An organic radical with 13 nuclei, in a field

An electron spin 1/2 has H = 70 Sᶻ + Σ A S·I (model values, MHz) with 1 × ¹⁴N (I = 1, A = 50), 3 × ¹⁹F (I = 1/2, A = 5) and 9 × ²H (I = 1, A = 1). Bound the lowest energy E at M = Sᶻ + Σ Iᶻ = −7, 0 and 4.

Bounds are rounded outwards (lower ones down, upper ones up), and the pieces' minima and the coefficients in Hψ/ψ are rounded down. Gains and percentages come from the printed bounds.

A star of bonds has no sign problem, so by Perron–Frobenius each group's total spin K is maximal in the lowest state, K = (1, 3/2, 9). Give each a piece A S·K + βSᶻ − μm, with m = Sᶻ + Kᶻ. These sum to H − μM if Σβ = 70 + 2μ, and then E ≥ μM + the sum of their minima. Their lower Breit–Rabi levels are −A/4 − μm − ½√(A²(K+½)² + 2Aβm + β²), or AK/2 ± β/2 − μm in the stretched states m = ±(K+½). With μ = 0, β = (64, 6, 0) gives E ≥ −69.336 − 8.250 − 5.000 = −82.586 at every M.

Barta's bound is E ≥ min Hψ/ψ for any ψ > 0, with the off-diagonal elements made negative. View a group as 2K qubits with n up, and take ψ = Π zⁿ. To the diagonal energy, flip-flops add −Σ|A|z(2K − n)/2 with the electron up, and −Σ|A|n/(2z) with it down.

M = −7. The basis state Sᶻ = −1/2, Kᶻ = (1, 3/2, −9) gives E ≤ −(70 + 50×1 + 5×3/2 − 1×9)/2 = −59.25. With μ = −1.4 the minima are:
  A = 50, β = 47, at m = 1/2: −12.5 + 0.7 − ½√(75² + 2350 + 47²) ≥ −62.258
  A = 5, β = 8, at m = 1: −1.25 + 1.4 − ½√(10² + 80 + 8²) ≥ −7.661
  A = 1, β = 12.2, at m = −17/2: −0.25 − 11.9 − ½√(9.5² − 207.4 + 12.2²) ≥ −14.965
So E ≥ −62.258 − 7.661 − 14.965 + 9.8 = −75.084. With z = (1.68, 1.65, 0.142), Hψ/ψ is at least:
  electron up, Σn = 4: −95.903 + 67n₁ + 6.625n₂ + 0.571n₃, least at (0, 0, 4): −93.619
  electron down, Σn = 5: −1.75 − 39.881n₁ − 4.016n₂ − 4.022n₃, least at (2, 0, 3): −93.578
So E ≥ −93.619 by Barta. Diagonalizing 23 states certifies [−71.2758, −71.2757], with ⟨Kᶻ⟩ ≈ (0.90, 1.49, −8.99).

M = 0. The basis state Sᶻ = −1/2, Kᶻ = (1, 3/2, −2) gives E ≤ −(70 + 50×1 + 5×3/2 − 1×2)/2 = −62.75. With μ = −0.4 the minima are:
  A = 50, β = 54, at m = 1/2: −12.5 + 0.2 − ½√(75² + 2700 + 54²) ≥ −65.312
  A = 5, β = 4.2, at m = 1: −1.25 + 0.4 − ½√(10² + 42 + 4.2²) ≥ −7.168
  A = 1, β = 11, at m = −3/2: −0.25 − 0.6 − ½√(9.5² − 33 + 11²) ≥ −7.526
So E ≥ −65.312 − 7.168 − 7.526 = −80.006. With z = (1.7, 1.7, 1.7), Hψ/ψ is at least:
  electron up, Σn = 11: −111.3 + 67.5n₁ + 6.75n₂ + 1.35n₃, least at (0, 0, 11): −96.45
  electron down, Σn = 12: −1.75 − 39.706n₁ − 3.971n₂ − 0.795n₃, least at (2, 3, 7): −98.64
So E ≥ −98.64 by Barta. Diagonalizing 24 states certifies [−74.3349, −74.3348], with ⟨Kᶻ⟩ ≈ (0.90, 1.48, −1.97).

M = 4. The basis state Sᶻ = −1/2, Kᶻ = (1, 3/2, 2) gives E ≤ −(70 + 50×1 + 5×3/2 + 1×2)/2 = −64.75. With μ = −0.3 the minima are:
  A = 50, β = 56, at m = 1/2: −12.5 + 0.15 − ½√(75² + 2800 + 56²) ≥ −66.112
  A = 5, β = 5, at m = 1: −1.25 + 0.3 − ½√(10² + 50 + 5²) ≥ −7.565
  A = 1, β = 8.4, at m = 5/2: −0.25 + 0.75 − ½√(9.5² + 42 + 8.4²) ≥ −6.621
So E ≥ −66.112 − 7.565 − 6.621 − 1.2 = −81.498. With z = (1.8, 1.8, 3.4), Hψ/ψ is at least:
  electron up, Σn = 15: −132.35 + 70n₁ + 7n₂ + 2.2n₃, least at (0, 0, 15): −99.35
  electron down, Σn = 16: −1.75 − 38.889n₁ − 3.889n₂ − 0.648n₃, least at (2, 3, 11): −98.323
So E ≥ −99.35 by Barta. Diagonalizing 24 states certifies [−75.9670, −75.9669], with ⟨Kᶻ⟩ ≈ (0.91, 1.48, 2.02).

Each bound's distance from the upper end of E's enclosure, relative to that end's gain below the basis state. The last two bounds optimize a log ψ that is quadratic in the n's:
M | gain | pieces | Barta | quadratic, lower | quadratic, upper
−7 | 12.0257 | 32% | 186% | −71.40 (1.0%) | −71.2756 (<0.01%)
0 | 11.5848 | 49% | 210% | −75.04 (6.1%) | −74.3325 (0.020%)
4 | 11.2169 | 49% | 208% | −76.63 (5.9%) | −75.9654 (0.013%)